Density-matrix bounds for HCSi⁻ as the Si–C bond stretches, (10e, 9o)

The model geometry is linear, with these bond lengths in Å: Si–C 1.64; C–H 1.09. From there Si–C is set to r = 1.4, 1.64, 2, 2.4, 2.8, 3.3 and 4.1 Å, the pieces moving rigidly. At each point H is the Coulomb Hamiltonian of 10 electrons in the 9 natural orbitals of a ¹A₁ CASSCF/cc-pVDZ solution, with 6 inner orbitals (4 a₁, 1 b₁, 1 b₂) kept full. This finite model is defined by its integrals in double precision, and its lower bounds say nothing about the continuum.

Orbitals at 1.64 Å (C2v labels; main atomic weights):
1 (a₁): σ(Si–C); Si 3s 80%
2 (a₁): σ(C–H); H 1s 43%, C 2s 28%
3 (a₁): σ(Si–C); Si 3p 44%, C 2p 30%
4 (b₁), 5 (b₂): π(Si–C); C 2p 56%, Si 3p 43%
6 (b₁), 7 (b₂): π*(Si–C); Si 3p 54%, C 2p 44%
8 (a₁): σ*(Si–C, C–H); C 2s 39%, Si 3p 37%
9 (a₁): σ*(Si–C, C–H); H 1s 39%, C 2p 39%

E(r) is H's lowest singlet eigenvalue, in millihartree (mEh) from −327.269 hartree. The correlation energy will mean its depth below the restricted Hartree–Fock solution of H that is reached from Φ, the closed-shell determinant of these orbitals with most weight in that state. How do the lower bounds hold up along this path, and do MP2 or coupled cluster fall below them?

Energy bounds are rounded outwards (lower ones down, upper ones up), and MP2, CCSD and CCSD(T) energies towards E. The bounds' gaps, and the percentages that follow, come from the printed numbers.

⟨H⟩ is linear in the one- and two-electron density matrices (the moments), so its minimum under conditions that every state obeys is a lower bound, here certified in interval arithmetic. The minimizing moments are called the optimum. With annihilators a, occupations n = a†a and their total N, ⟨B†B⟩ ≥ 0 for any linear combination B of monomials aa (D), a†a† (Q) or a†a (G). For aaa (T1) or a†aa (T2), the three-electron terms cancel in ⟨B†B + BB†⟩ ≥ 0. The moments are spin-invariant, and obey the sum rules ⟨X(N − 10)⟩ = ⟨XS_z⟩ = 0 for X = 1 or a†a.

Full CI gives the trial state Ψ (¹A₁), which is numerically exact, so the gaps below are the lower bounds' own slack.
r | natural occupations | weight of Φ | correlation energy | E ≤
1.4 Å | 1.99 1.98 1.98 1.95 1.95 0.05 0.05 0.02 0.02 | 0.93 | 109 | −42.260
1.64 Å | 1.99 1.98 1.97 1.92 1.92 0.08 0.08 0.03 0.02 | 0.90 | 126 | −126.409
2 Å | 1.99 1.98 1.95 1.84 1.84 0.17 0.17 0.05 0.02 | 0.81 | 163 | −87.00
2.4 Å | 1.99 1.98 1.92 1.63 1.63 0.38 0.38 0.09 0.02 | 0.62 | 193 | −14.35
2.8 Å | 1.99 1.98 1.87 1.38 1.38 0.63 0.63 0.13 0.02 | 0.41 | 197 | 33.31
3.3 Å | 1.99 1.98 1.79 1.19 1.19 0.81 0.81 0.21 0.02 | 0.26 | 205 | 68.07
4.1 Å | 2.00 1.98 1.47 1.06 1.06 0.94 0.94 0.53 0.02 | 0.14 | 231 | 95.28

Lower bounds, with each gap as a share of the correlation energy:
r | DQ | DQG | DQG+T1 | DQG+T1+T2
1.4 Å | −740 (640%) | −58.24 (15%) | −48.64 (5.9%) | −42.926 (0.61%)
1.64 Å | −984 (681%) | −146.38 (16%) | −134.80 (6.7%) | −127.496 (0.86%)
2 Å | −1301 (745%) | −113.0 (16%) | −99.71 (7.8%) | −89.35 (1.4%)
2.4 Å | −1533 (787%) | −42.4 (15%) | −29.03 (7.6%) | −18.14 (2.0%)
2.8 Å | −1691 (875%) | 4.0 (15%) | 18.94 (7.3%) | 29.80 (1.8%)
3.3 Å | −1868 (944%) | 38.4 (14%) | 55.31 (6.2%) | 65.31 (1.3%)
4.1 Å | −2143 (969%) | 66.8 (12%) | 86.04 (4.0%) | 91.87 (1.5%)
mean seconds | 0.5 | 0.7 | 1.5 | 10

Next is the DQG optimum, uncertified. An eigenvalue is the least value of a condition's mean square over B with coefficients of norm 1 (– if above −10⁻⁵).
r | DQG gap | largest difference from Ψ's occupations | T1 eigenvalue | T2 eigenvalue | gap closed by T1
1.4 Å | 15.98 | 0.012 | −0.0098 | −0.013 | 60%
1.64 Å | 19.971 | 0.017 | −0.012 | −0.017 | 58%
2 Å | 26.0 | 0.016 | −0.014 | −0.022 | 51%
2.4 Å | 28.05 | 0.023 | −0.018 | −0.026 | 48%
2.8 Å | 29.31 | 0.047 | −0.024 | −0.045 | 51%
3.3 Å | 29.67 | 0.099 | −0.033 | −0.064 | 57%
4.1 Å | 28.48 | 0.11 | −0.066 | −0.12 | 68%

At 1.64 Å, Ψ has the leading weights |222220000⟩ 0.897, |222111100⟩ 0.021, |222022000⟩ 0.019 (digits are occupations of that point's natural orbitals, in order). The DQG optimum violates T2, for example on orbitals 2 [σ(C–H)], 3 [σ(Si–C)] and 8, 9 [σ*(Si–C, C–H)]. Take B₁ = a†₉↓a₈↑a₂↑ and B₂ = a†₂↓a₃↑a₂↑ (braces are anticommutators).
rounded mean of | Ψ | DQG
{B₁†, B₁} = n₂↑n₈↑(1−n₉↓) + (1−n₂↑)(1−n₈↑)n₉↓ = n₉↓ + n₂↑n₈↑ − n₂↑n₉↓ − n₈↑n₉↓ | 0.0144 | 0.0128
{B₂†, B₂} = n₂↑(1−n₂↓)n₃↑ + (1−n₂↑)n₂↓(1−n₃↑) | 0.0037 | −0.0002
{B₁†, B₂} = [n₂↑ + (1−n₂↑)]a†₂↓a†₈↑a₉↓a₃↑ = a†₂↓a†₈↑a₉↓a₃↑ | −0.0036 | −0.0050
The last column's −0.0002 for B₂ is already impossible, and the cross term makes it worse. For B = B₁ + 2B₂, ⟨B†B + BB†⟩ = 0.0128 − 4×0.0002 − 4×0.0050 = −0.0080, against 0.0148 in Ψ. Alone, this 2×2 block gives E ≥ −146.11, closing 1.4% of the gap.

That optimum also violates T1, for example on orbitals 2 [σ(C–H)], 3 [σ(Si–C)] and 8, 9 [σ*(Si–C, C–H)]. Take B₁ = a₉↑a₈↑a₂↑ and B₂ = a₉↑a₈↑a₃↑.
rounded mean of | Ψ | DQG
{B₁†, B₁} = n₂↑n₈↑n₉↑ + (1−n₂↑)(1−n₈↑)(1−n₉↑) = 1 − n₂↑ − n₈↑ − n₉↑ + n₂↑n₈↑ + n₂↑n₉↑ + n₈↑n₉↑ | 0.0021 | 0.0033
{B₂†, B₂} = n₃↑n₈↑n₉↑ + (1−n₃↑)(1−n₈↑)(1−n₉↑) | 0.0024 | 0.0011
{B₁†, B₂} = [n₈↑n₉↑ − (1−n₈↑)(1−n₉↑)]a†₂↑a₃↑ = −(1 − n₈↑ − n₉↑)a†₂↑a₃↑ | 0.0017 | 0.0036
In the last column the cross term's size exceeds the Cauchy–Schwarz limit √(0.0033×0.0011) = 0.0019. For B = B₁ − B₂, ⟨B†B + BB†⟩ = 0.0033 + 0.0011 − 2×0.0036 = −0.0028, against 0.0011 in Ψ. Alone, this 2×2 block gives E ≥ −146.24, closing 0.7% of the gap.

At 3.3 Å, where the DQG gap is largest in mEh, Ψ has the leading weights |222220000⟩ 0.262, |222111100⟩ 0.185, |222022000⟩ 0.146. The DQG optimum violates T2, for example on orbitals 3 [σ(Si–C)], 4, 5 [π(Si–C)] and 7 [π*(Si–C)]. Take B₁ = a†₇↓a₇↑a₄↑, B₂ = a†₅↓a₅↑a₄↑ and B₃ = a†₃↓a₄↑a₃↑.
rounded mean of | Ψ | DQG
{B₁†, B₁} = n₄↑n₇↑(1−n₇↓) + (1−n₄↑)(1−n₇↑)n₇↓ = n₇↓ + n₄↑n₇↑ − n₄↑n₇↓ − n₇↑n₇↓ | 0.066 | 0.063
{B₂†, B₂} = n₄↑n₅↑(1−n₅↓) + (1−n₄↑)(1−n₅↑)n₅↓ | 0.058 | 0.053
{B₃†, B₃} = n₃↑(1−n₃↓)n₄↑ + (1−n₃↑)n₃↓(1−n₄↑) | 0.033 | 0.014
{B₁†, B₂} = [n₄↑ + (1−n₄↑)]a†₅↓a†₇↑a₇↓a₅↑ = a†₅↓a†₇↑a₇↓a₅↑ | 0.041 | 0.040
{B₁†, B₃} = −[n₄↑ + (1−n₄↑)]a†₃↓a†₇↑a₇↓a₃↑ = −a†₃↓a†₇↑a₇↓a₃↑ | 0.011 | −0.015
{B₂†, B₃} = −[n₄↑ + (1−n₄↑)]a†₃↓a†₅↑a₅↓a₃↑ = −a†₃↓a†₅↑a₅↓a₃↑ | 0.024 | 0.030
For B = B₁ − B₂ + B₃, the last column gives ⟨B†B + BB†⟩ = 0.063 + 0.053 + 0.014 − 2×0.040 − 2×0.015 − 2×0.030 = −0.040, against 0.049 in Ψ. Alone, this 3×3 block gives E ≥ 38.6, closing 0.7% of the gap.

That optimum also violates T1, for example on orbitals 3 [σ(Si–C)], 4 [π(Si–C)], 6 [π*(Si–C)] and 8 [σ*(Si–C)]. Take B₁ = a₆↓a₆↑a₃↑, B₂ = a₈↑a₆↓a₄↑ and B₃ = a₈↑a₆↑a₄↓.
rounded mean of | Ψ | DQG
{B₁†, B₁} = n₃↑n₆↑n₆↓ + (1−n₃↑)(1−n₆↑)(1−n₆↓) = 1 − n₃↑ − n₆↑ − n₆↓ + n₃↑n₆↑ + n₃↑n₆↓ + n₆↑n₆↓ | 0.285 | 0.225
{B₂†, B₂} = n₄↑n₆↓n₈↑ + (1−n₄↑)(1−n₆↓)(1−n₈↑) | 0.050 | 0.071
{B₃†, B₃} = n₄↓n₆↑n₈↑ + (1−n₄↓)(1−n₆↑)(1−n₈↑) | 0.038 | 0.030
{B₁†, B₂} = −[n₆↓ + (1−n₆↓)]a†₃↑a†₆↑a₈↑a₄↑ = −a†₃↑a†₆↑a₈↑a₄↑ | 0.071 | 0.096
{B₁†, B₃} = [n₆↑ + (1−n₆↑)]a†₃↑a†₆↓a₈↑a₄↓ = a†₃↑a†₆↓a₈↑a₄↓ | 0.041 | −0.005
{B₂†, B₃} = [n₈↑ + (1−n₈↑)]a†₄↑a†₆↓a₆↑a₄↓ = a†₄↑a†₆↓a₆↑a₄↓ | 0.041 | 0.040
For B = B₁ − 2B₂ + 2B₃, the last column gives ⟨B†B + BB†⟩ = 0.225 + 4×0.071 + 4×0.030 − 4×0.096 − 4×0.005 − 8×0.040 = −0.095, against 0.189 in Ψ. Alone, this 3×3 block gains next to nothing.

At 4.1 Å, Ψ has the leading weights |222111100⟩ 0.149, |222220000⟩ 0.137, |222022000⟩ 0.112. The DQG optimum violates T1, for example on orbitals 3 [σ(Si–C)], 4, 5 [π(Si–C)], 6, 7 [π*(Si–C)] and 8 [σ*(Si–C)]. Take B₁ = a₇↑a₄↑a₃↑, B₂ = a₈↑a₇↑a₆↑ and B₃ = a₈↑a₅↑a₄↑.
rounded mean of | Ψ | DQG
{B₁†, B₁} = n₃↑n₄↑n₇↑ + (1−n₃↑)(1−n₄↑)(1−n₇↑) = 1 − n₃↑ − n₄↑ − n₇↑ + n₃↑n₄↑ + n₃↑n₇↑ + n₄↑n₇↑ | 0.177 | 0.208
{B₂†, B₂} = n₆↑n₇↑n₈↑ + (1−n₆↑)(1−n₇↑)(1−n₈↑) | 0.196 | 0.179
{B₃†, B₃} = n₄↑n₅↑n₈↑ + (1−n₄↑)(1−n₅↑)(1−n₈↑) | 0.162 | 0.145
{B₁†, B₂} = −[n₇↑ + (1−n₇↑)]a†₃↑a†₄↑a₈↑a₆↑ = −a†₃↑a†₄↑a₈↑a₆↑ | −0.091 | 0.018
{B₁†, B₃} = −[n₄↑ + (1−n₄↑)]a†₃↑a†₇↑a₈↑a₅↑ = −a†₃↑a†₇↑a₈↑a₅↑ | −0.099 | −0.119
{B₂†, B₃} = [n₈↑ + (1−n₈↑)]a†₆↑a†₇↑a₅↑a₄↑ = a†₆↑a†₇↑a₅↑a₄↑ | 0.113 | 0.147
For B = B₁ − B₂ + 2B₃, the last column gives ⟨B†B + BB†⟩ = 0.208 + 0.179 + 4×0.145 − 2×0.018 − 4×0.119 − 4×0.147 = −0.133, against 0.355 in Ψ. Alone, this 3×3 block gains next to nothing.

MP2, CCSD (iterated from the CISD amplitudes) and CCSD(T) are floating-point values for the same H, on the restricted Hartree–Fock solution that Φ relaxes to. A value below a lower bound is marked with the first rung that shows it. A – means that the method was not run, the reference being too poor, or did not converge. Unmarked values lie above E.
r | HOMO–LUMO gap (hartree) | MP2 | CCSD | CCSD(T)
1.4 Å | 0.64 | −34.8 | −40.67 | −41.36
1.64 Å | 0.52 | −119.9 | −123.9 | −124.81
2 Å | 0.38 | −86.95 | −81.9 | −83.5
2.4 Å | 0.27 | 99.3 | −6.2 | −59.8 < DQG
2.8 Å | 0.25 | 176.7 | 47.2 | −51.7 < DQG
3.3 Å | 0.21 | 223.1 | – | –
4.1 Å | 0.14 | 246.1 | – | –
CCSD(T) is below this H's exact energy at 2.4 Å and 2.8 Å, at 2.8 Å by at least 29.80 − (−51.7) = 81.5 mEh (41% of the correlation energy).

One point's lower bound and another's upper bound enclose E(4.1 Å) − E(1.64 Å), which the trial energies put at 221.689.
conditions | at least | at most | width over that
DQG | 66.8 − (−126.409) = 193.209 | 95.28 − (−146.38) = 241.66 | 22%
DQG+T1 | 86.04 − (−126.409) = 212.449 | 95.28 − (−134.80) = 230.08 | 8.0%
DQG+T1+T2 | 91.87 − (−126.409) = 218.279 | 95.28 − (−127.496) = 222.776 | 2.0%
DQG proves that 1.64 Å is the lowest of these points in this orbital space, whereas DQ cannot rule out 1.4 Å, 2 Å, 2.4 Å, 2.8 Å, 3.3 Å or 4.1 Å.